Casimir bounds for spins 1 on a ring of 7 with second-neighbour bonds

All 7 sites have spin s = 1. H = Σ J Sᵢ·Sⱼ over 14 bonds:
J = 1 on 1–2, 1–3, 1–6, 1–7, 2–3, 2–4, 2–7, 3–4, 3–5, 4–5, 4–6, 5–6, 5–7, 6–7
Bound E₀, the lowest of its 2187 energies, by splitting H into solvable pieces.

Bounds are rounded outwards (lower ones down, upper ones up). Gaps, the slack and its shares come from the printed numbers.

If H is a sum of pieces, E₀ is at least the sum of their lowest eigenvalues. S(A) sums the spins on the sites A, so S(A)² = Σ s(s+1) + 2Σ Sᵢ·Sⱼ. Two such spins of sizes a and b, coupled to c (written a ⊗ b → c), have S(A)·S(B) = [c(c+1) − a(a+1) − b(b+1)]/2. Images are under the 14 symmetries generated by (1 2)(3 7)(4 6) and (2 7)(3 6)(4 5).

Minimizing each bond, E₀ ≥ −14×1×(1 + 1) = −28. That would need S₁·S(2,3,6,7) = −4×2 = −8, below its minimum −5.

A star is a site with some of its neighbours. A linear program shares the couplings among stars:
  0.5 S₁·S(2,3,6,7) ≥ −0.5×1×(4 + 1) = −2.5 [7 images]
Pairs in several pieces get their full J: 2×0.5 = 1 on 1–2, 1–3 (and pairs equivalent by symmetry). So E₀ ≥ −7×2.5 = −17.5. No weights do better: ⟨Sᵢ·Sⱼ⟩ = −1.5 on 1–2, 1–7, 2–3, 3–4, 4–5, 5–6, 6–7; −1 on 1–3, 1–6, 2–4, 2–7, 3–5, 4–6, 5–7 obeys all such inequalities at this energy. But it makes S(1,2,3)² = 6 + 2×(−2×1.5 − 1) = −2, below its minimum 0.

Adding triangles:
  0.25 S₁·S(3,6) ≥ −0.25×1×(2 + 1) = −0.75; likewise S₂·S(4,7), S₃·S(1,5), S₄·S(2,6), S₅·S(3,7), S₆·S(1,4) and S₇·S(2,5)
  0.25 S(1,2,3)² ≥ 0; likewise S(1,2,7)², S(1,6,7)², S(2,3,4)², S(3,4,5)², S(4,5,6)² and S(5,6,7)²
Pairs in several pieces get their full J: 2×0.5 = 1 on 1–2; 0.5 + 2×0.25 = 1 on 1–3 (and pairs equivalent by symmetry). Subtract the squares' s(s+1) terms, 5.25×2 = 10.5. So E₀ ≥ −7×0.75 − 10.5 = −15.75. Bicliques such as S(1,4)·S(2,3,6) gain nothing.

S(A)², S(B)² and S(A)·S(B) commute, so mixed pieces are solvable too, bonded or not:
  (45/133) S₁·S(2,3,6,7) + (15/266) S(2,3,6,7)² is least at 1 ⊗ 3 → 2: (45/133)×(−4) + (15/266)×12 = −90/133 [7 images]
  (2/19) S₁·S(3,6) + (1/38) S(3,6)² is least at 1 ⊗ 2 → 1: (2/19)×(−3) + (1/38)×6 = −3/19 [7 images]
  −(26/133) S₁·S(4,5) + (13/266) S(4,5)² is least at 1 ⊗ 2 → 3: −(26/133)×2 + (13/266)×6 = −13/133 [7 images]
Pairs in several pieces get their full J: 2×45/133 + 2×15/133 + 13/133 = 1 on 1–2; 2×45/133 + 15/133 + 2×2/19 = 1 on 1–3; 3×15/133 + 1/19 − 2×26/133 = 0 on 1–4 (and pairs equivalent by symmetry). Subtract the squares' s(s+1) terms, (50/19)×2 = 100/19. So E₀ ≥ −7×90/133 − 7×3/19 − 7×13/133 − 100/19 = −224/19.

Any state's mean energy bounds E₀ from above. A collinear state with 2, 3, 6 down frustrates 1–7, 2–3, 4–5, 5–7 and gives −10×1 + 4×1 = −6. In a coupled state Sᵢ acts as gᵢS(A) (projection theorem), with g = 1 at first. Joining A to B adds the energy K times the product S(A)·S(B), where K = Σ J gᵢgⱼ over the bonds between them:
  Align S(1,4) to 2: g = 1/2.
  Align S(3,7) to 2: g = 1/2.
  S(1,4) with S₆, 2 ⊗ 1 → 1: product (2 − 6 − 2)/2 = −3, K = 2×1×(1/2) = 1, energy −3; g scales by (6 − 3)/2 = 3/2 and −1/2.
  S(1,4,6) with S₂, 1 ⊗ 1 → 1: product (2 − 2 − 2)/2 = −1, K = 2×1×(3/4) = 1.5, energy −1.5; g scales by 1/2 and 1/2.
  S(1,2,4,6) with S(3,7), 1 ⊗ 2 → 1: product (2 − 2 − 6)/2 = −3, K = 3×1×(3/8)×(1/2) + 2×1×(1/2)×(1/2) + 1×(−1/4)×(1/2) = 0.9375, energy −2.8125; g scales by (2 − 3)/2 = −1/2 and 3/2.
  S(1,2,3,4,6,7) with S₅, 1 ⊗ 1 → 0: product (0 − 2 − 2)/2 = −2, K = 2×1×(3/4) + 1×(−3/16) + 1×(1/8) = 1.4375, energy −2.875.
So E₀ ≤ −3 − 1.5 − 2.8125 − 2.875 = −10.1875, with S = 0.

method | certified E₀ | relative gap to −11.450
14 bonds | ≥ −28.000 | 145%
+ 77 stars | ≥ −17.500 | 53%
+ 7 triangles | ≥ −15.750 | 38%
+ 21 bicliques | ≥ −15.750 | 38%
21 pieces as above | ≥ −11.790 | 3.0%
SDP, ⟨O†O⟩ ≥ 0 for O linear in the spins (3 moments, <0.1 s) | ≥ −15.729 | 37%
SDP, O quadratic (27 moments, <0.1 s) | ≥ −11.671 | 1.9%
collinear | ≤ −6.000 | 48%
coupled | ≤ −10.187 | 11%
diagonalization (blocks ≤ 105, <0.1 s) | −11.451 to −11.450 | 0

Uncertified ⟨Sᵢ·Sⱼ⟩, averaged over images, in the ground state (coupled state in brackets): −0.328 (−0.304) on 1–2, −1.308 (−1.152) on 1–3. The last split's slack, −11.45 + 11.79 = 0.34, divides among its pieces by how far their means in that state (from unrounded correlations) exceed their minima:
piece | mean | minimum | share with images
(2/19) S₁·S(3,6) + (1/38) S(3,6)² | −0.1366 | −3/19 | 44%
(45/133) S₁·S(2,3,6,7) + (15/266) S(2,3,6,7)² | −0.6622 | −90/133 | 30%
−(26/133) S₁·S(4,5) + (13/266) S(4,5)² | −0.0852 | −13/133 | 26%

Diagonalization finds S = 0 for the ground state. It puts other total spins, led by 1, above −10.434, so at least 1.016 higher.